Bose–Bose mixture on the chain at filling 1/2 + 1/4

Each site of the infinite chain holds any number of bosons a and b, with n = n_a + n_b. A site has 2 neighbours.
H = −Σ_⟨ij⟩ K_ij + Σ u_i, with K_ij = a_i†a_j + ½b_i†b_j + h.c. and u = n_a(n_a − 1) + n_b(n_b − 1) − ½n_a n_b.
Bound e, the lowest energy per site at mean density ⟨n_a⟩ = 1/2 and ⟨n_b⟩ = 1/4.

Bounds and percentage ranges are rounded outwards (lower ends down, upper ends up). Gaps and other percentages come from the printed numbers.

Anderson's bound writes H as a sum of overlapping cluster Hamiltonians h, each at least its lowest level. A chemical potential handles the density: replacing u by v = u + 1.38n_a + 1.26n_b shifts e by 1.005. Each h conserves N = Σ n, so small N can be diagonalized (levels at or near the minimum are rounded down, to certified floors). For the tail of large N, h is bounded by a sum of one-site floors, since K_ij ≤ κ_i + κ_j with κ = n_a + ½n_b, and minimizing over the composition gives u ≥ (3/8)n² − n. Of the coefficients of n_a and n_b, the lower is used for n.
A bond has h = −K₁₂ + ½(v₁ + v₂). On |a, b⟩, |ab, 0⟩ (symmetrized) it is [1.32, −3/2; −3/2, 1.07]. For N = 0…5 the lowest levels, with their (N_a, N_b), are 0, −0.3101 (1, 0), −0.3102 (1, 1), −0.308 (2, 1), −0.046 (2, 2), 0.309 (3, 2), and none is below 0.946 from there to N = 8. For whole n the floor is 0.1875n² − 0.81n ≥ n − 4.3625 on each end, so h ≥ N − 8.725, which is at least 0.275 from N = 9 on. So e ≥ −1.005 − 0.3102 ≥ −1.316.

For the star of bonds around a site, let h be 0.56u + 0.82n_a + 0.63n_b at the centre, plus the mean of 0.44u + 0.81n_a + 0.56n_b − K over its 2 neighbours. For N = 0…4 the lowest levels, with their (N_a, N_b), are 0, −0.1245 (1, 0), −0.123 (1, 1), −0.124 (2, 1), −0.04 (2, 2), and none is below 0.086 from there to N = 11. For whole n the floor is 0.21n² − 0.74n ≥ 0.3n − 1.24 on the centre and 0.0825n² − 0.315n ≥ 0.3n − 1.14 on each of 2 tips, so h ≥ 0.3N − 3.52, which is at least 0.08 from N = 12 on. The stars add up to H with u replaced by u + 1.63n_a + 1.19n_b, so e ≥ −1.1125 − 0.1245 ≥ −1.237.

Trial states bound e from above. The best Gutzwiller product of one-site states that was found has probabilities P(0), P(1), … ≈ 0.442, 0.393, 0.140, 0.023, 0.002, <0.001, … with |⟨a⟩| = 0.69 and |⟨b⟩| = 0.48. From its unrounded amplitudes, on-site energy 0.0726 and hopping −1.1815 give e ≤ −1.108. Products of clusters of 2 sites, holding 1/2 of the bonds, give −1.124. Matrix-product states of bond dimension 2, 4 and 8 give −1.149, −1.163 and −1.167.

In the table, a cluster's bonds first have equal weights within a class, each with its share of its ends. Then each u, n_a, n_b and bond gets its own weight. The chemical potential is optimized for every entry. Sectors up to the listed N are certified one by one, on symmetric states, which hold the lowest level by Perron–Frobenius. Gaps from the reweighted bounds to −1.167 are relative to T = 1.19, the size of the hopping energy in the matrix-product state.
clusters | sites | N ≤ | states in the largest sector | e ≥ (equal) | e ≥ (reweighted) | gap | seconds
bonds | 2 | 18 | 50 | −1.316 | −1.316 | 13% | 0.5
stars | 3 | 14 | 656 | −1.237 | −1.237 | 5.9% | 2
4 consecutive sites | 4 | 18 | 24200 | −1.229 | −1.225 | 4.9% | 35

Once averaged over the lattice's symmetries, a state has the same ⟨n⟩, ⟨u⟩ and ⟨K⟩ throughout each class, and reweighting exploits that. The optimum of the equally weighted 4 consecutive sites has these uncertified averages:
part | averages | its best share of the class's u or K
α: 2 sites of degree 1 | ⟨n⟩ = 0.75, ⟨u⟩ = −0.025 | 0.15
β: 2 sites of degree 2 | ⟨n⟩ = 0.75, ⟨u⟩ = −0.002 | 0.85
2 bonds α–β | ⟨K⟩ = 1.23 | 0.50
1 bond β–β | ⟨K⟩ = 1.20 | 0.50
After reweighting, ⟨u⟩ = −0.004 on sites and ⟨K⟩ = 1.22 on bonds. Leaving the weights of n, of u or of the bonds unoptimized gives −1.228, −1.228 or −1.228. With all weights free, also making equivalent sites agree on every P(n) up to n = 4 adds nothing visible. At the reweighted optimum (−1.225) the 4-site cluster has N = 3, and P(n) ≈ 0.418, 0.426, 0.144, 0.012, <0.001, … on a site of degree 2, against 0.428, 0.411, 0.143, 0.017, 0.001, <0.001, … in the matrix-product state. Thus −1.225 ≤ e ≤ −1.167, and the Gutzwiller bound is too high by 4.9% to 9.9% of T.

With the hopping scaled by s, using reweighted stars:
s | e ≥ | Gutzwiller e ≤
1/4 | −0.345 | −0.284
1/2 | −0.632 | −0.536
3/4 | −0.932 | −0.817
5/4 | −1.545 | −1.406
3/2 | −1.854 | −1.708
2 | −2.474 | −2.317
As e is concave in s, the true hopping energy at s = 1 is at least (−2.474 + 1.167)/1 = −1.307 and at most (−1.167 + 0.345)/0.75 = −1.096.